Sharing the field among bonds: the XYZ model in a field on a graph of six sites and seven bonds

Each site has a spin ½ with Pauli matrices X, Y, Z, and a string is a product of these. Enclose the lowest eigenvalue E₀ of
  (a) H = −3X₁X₂ − 2Y₁Y₂ − 2X₂X₃ + Y₂Y₃ − 3X₃X₄ − 3X₃X₅ − 2X₃X₆ + Y₃Y₆ − 3X₄X₆ − 2Y₄Y₆ − 3X₅X₆ − 2Y₅Y₆ − 6Z₁ − 6Z₂ − 6Z₃ − 6Z₄ − 6Z₅ − 6Z₆
  (b) H = −4X₁X₂ − Y₁Y₂ + 2Z₁Z₂ − 4X₂X₃ − Y₂Y₃ + Z₂Z₃ − 5X₃X₄ − Y₃Y₄ − 4X₃X₅ − Y₃Y₅ + Z₃Z₅ − 5X₃X₆ + Z₃Z₆ − 5X₄X₆ + 2Z₄Z₆ − 3X₅X₆ − Y₅Y₆ − 4Z₁ − 6Z₂ − 3Z₃ − 4Z₄ − 6Z₅ − 6Z₆

Bounds are rounded outwards (lower ones down, upper ones up). Percentages come from the rounded numbers as printed.

(a) Giving each term its own lowest eigenvalue, E₀ ≥ −63. On one bond, ZZ = q = ±1 is conserved, so YY = −qXX and the second Z is q times the first. That leaves two anticommuting strings, so xXX + yYY + zZZ with fields −b and −b′ has the lowest level qz − √((x − qy)² + (b + qb′)²), listed below for q = 1 and then −1. Each site's field may be divided among its bonds so as to raise the total. Split H into the left sides of
  −3X₁X₂ − 2Y₁Y₂ − 6Z₁ − Z₂ ≥ min(−√(1² + 7²), −√(5² + 5²)) = −5√2
  −2X₂X₃ + Y₂Y₃ − 5Z₂ ≥ min(−√(3² + 5²), −√(1² + 5²)) = −√34
  −3X₃X₄ − 2Z₃ − 3Z₄ ≥ min(−√(3² + 5²), −√(3² + 1²)) = −√34
  −3X₃X₅ − (3/2)Z₃ − 3Z₅ ≥ min(−√(3² + (9/2)²), −√(3² + (3/2)²)) = −3√13/2
  −2X₃X₆ + Y₃Y₆ − (5/2)Z₃ − 2Z₆ ≥ min(−√(3² + (9/2)²), −√(1² + (1/2)²)) = −3√13/2
  −3X₄X₆ − 2Y₄Y₆ − 3Z₄ − 2Z₆ ≥ min(−√(1² + 5²), −√(5² + 1²)) = −√26
  −3X₅X₆ − 2Y₅Y₆ − 3Z₅ − 2Z₆ ≥ −√26
So E₀ ≥ −5√2 − 3√13 − 2√26 − 2√34 ≥ −39.7477.

For an upper bound, start from the state with Z₁ = Z₂ = Z₃ = Z₄ = Z₅ = Z₆ = 1. With c = cos θ and s = sin θ, U = exp(iθG/2) has U†PU = cP + i·sPG if P anticommutes with G. Apply U in turn for
  G = X₃Y₅, c₁ = 24/25, s₁ = −7/25
  G = X₃Y₆, c₂ = 24/25, s₂ = −7/25
  G = X₃Y₄, c₃ = 24/25, s₃ = −7/25
  G = Y₂X₃, c₄ = 24/25, s₄ = −7/25
Only products of the fixed strings have nonzero means in the starting state, so ⟨X₁X₂⟩ = ⟨Y₁Y₂⟩ = ⟨Y₄Y₆⟩ = ⟨Y₅Y₆⟩ = 0, ⟨X₂X₃⟩ = −s₄ = 7/25, ⟨Y₂Y₃⟩ = c₁c₂c₃s₄ = −96768/390625, ⟨X₃X₄⟩ = −s₃ = 7/25, ⟨X₃X₅⟩ = −s₁ = 7/25, ⟨X₃X₆⟩ = −s₂ = 7/25, ⟨Y₃Y₆⟩ = c₁s₂c₃c₄ = −96768/390625, ⟨X₄X₆⟩ = s₂s₃ = 49/625, ⟨X₅X₆⟩ = s₁s₂ = 49/625, ⟨Z₁⟩ = 1, ⟨Z₂⟩ = c₄ = 24/25, ⟨Z₃⟩ = c₁c₂c₃c₄ = 331776/390625, ⟨Z₄⟩ = c₃ = 24/25, ⟨Z₅⟩ = c₁ = 24/25, ⟨Z₆⟩ = c₂ = 24/25. This gives ⟨H⟩ = −2·(7/25) − 96768/390625 − 3·(7/25) − 3·(7/25) − 2·(7/25) − 96768/390625 − 3·(49/625) − 3·(49/625) − 6 − 6·(24/25) − 6·(331776/390625) − 6·(24/25) − 6·(24/25) − 6·(24/25) ≤ −37.9019.

Hence −39.7477 ≤ E₀ ≤ −37.9019, a gap of 4.9% of the trial energy's depth below the spectrum's mean (at 0). Numerically (uncertified) E₀ ≈ −38.2026, so the lower bound has 84% of the slack.

(b) Term by term, E₀ ≥ −71. Split H into the left sides of
  −4X₁X₂ − Y₁Y₂ + 2Z₁Z₂ − 4Z₁ − (9/2)Z₂ ≥ min(2 − √(3² + (17/2)²), −2 − √(5² + (1/2)²)) = −2 − √101/2
  −4X₂X₃ − Y₂Y₃ + Z₂Z₃ − (3/2)Z₂ − Z₃ ≥ min(1 − √(3² + (5/2)²), −1 − √(5² + (1/2)²)) = −1 − √101/2
  −5X₃X₄ − Y₃Y₄ + Z₃ ≥ min(−√(4² + 1²), −√(6² + 1²)) = −√37
  −4X₃X₅ − Y₃Y₅ + Z₃Z₅ − (5/2)Z₃ − 4Z₅ ≥ min(1 − √(3² + (13/2)²), −1 − √(5² + (3/2)²)) = −1 − √109/2
  −5X₃X₆ + Z₃Z₆ − (1/2)Z₃ − Z₆ ≥ min(1 − √(5² + (3/2)²), −1 − √(5² + (1/2)²)) = −1 − √101/2
  −5X₄X₆ + 2Z₄Z₆ − 4Z₄ − (7/2)Z₆ ≥ min(2 − √(5² + (15/2)²), −2 − √(5² + (1/2)²)) = −2 − √101/2
  −3X₅X₆ − Y₅Y₆ − 2Z₅ − (3/2)Z₆ ≥ min(−√(2² + (7/2)²), −√(4² + (1/2)²)) = −√65/2
So E₀ ≥ −7 − √37 − √65/2 − 2√101 − √109/2 ≥ −42.4338.

For an upper bound, take these blocks side by side (unnormalized, with Z = 1 on ↑):
  2|↑⟩ + |↓⟩ on site 1, with ⟨X₁⟩ = 4/5, ⟨Y₁⟩ = 0, ⟨Z₁⟩ = 3/5
  6|↑↑⟩ + 6|↑↓⟩ + 4|↓↑⟩ + 3|↓↓⟩ on sites 2 and 3, with ⟨X₂⟩ = ⟨X₂X₃⟩ = 84/97, ⟨Y₂⟩ = ⟨Y₃⟩ = 0, ⟨Z₂⟩ = 47/97, ⟨X₃⟩ = 96/97, ⟨Z₃⟩ = 7/97, ⟨Y₂Y₃⟩ = 12/97, ⟨Z₂Z₃⟩ = −7/97
  4|↑↑⟩ + 3|↑↓⟩ + 3|↓↑⟩ + 2|↓↓⟩ on sites 4 and 6, with ⟨X₄⟩ = ⟨X₆⟩ = 18/19, ⟨Y₄⟩ = ⟨Y₆⟩ = 0, ⟨Z₄⟩ = ⟨Z₆⟩ = 6/19, ⟨X₄X₆⟩ = 17/19, ⟨Z₄Z₆⟩ = 1/19
  2|↑⟩ + |↓⟩ on site 5, with ⟨X₅⟩ = 4/5, ⟨Y₅⟩ = 0, ⟨Z₅⟩ = 3/5
A term's mean is the product of its parts' means in the blocks. This gives ⟨H⟩ = −4·(4/5)·(84/97) + 2·(3/5)·(47/97) − 4·(84/97) − 12/97 − 7/97 − 5·(96/97)·(18/19) − 4·(96/97)·(4/5) + (7/97)·(3/5) − 5·(96/97)·(18/19) + (7/97)·(6/19) − 5·(17/19) + 2·(1/19) − 3·(4/5)·(18/19) − 4·(3/5) − 6·(47/97) − 3·(7/97) − 4·(6/19) − 6·(3/5) − 6·(6/19) ≤ −37.2501.

Hence −42.4338 ≤ E₀ ≤ −37.2501, a gap of 14% of the trial energy's depth below the spectrum's mean (at 0). Numerically E₀ ≈ −37.6976, so the lower bound has 91% of the slack.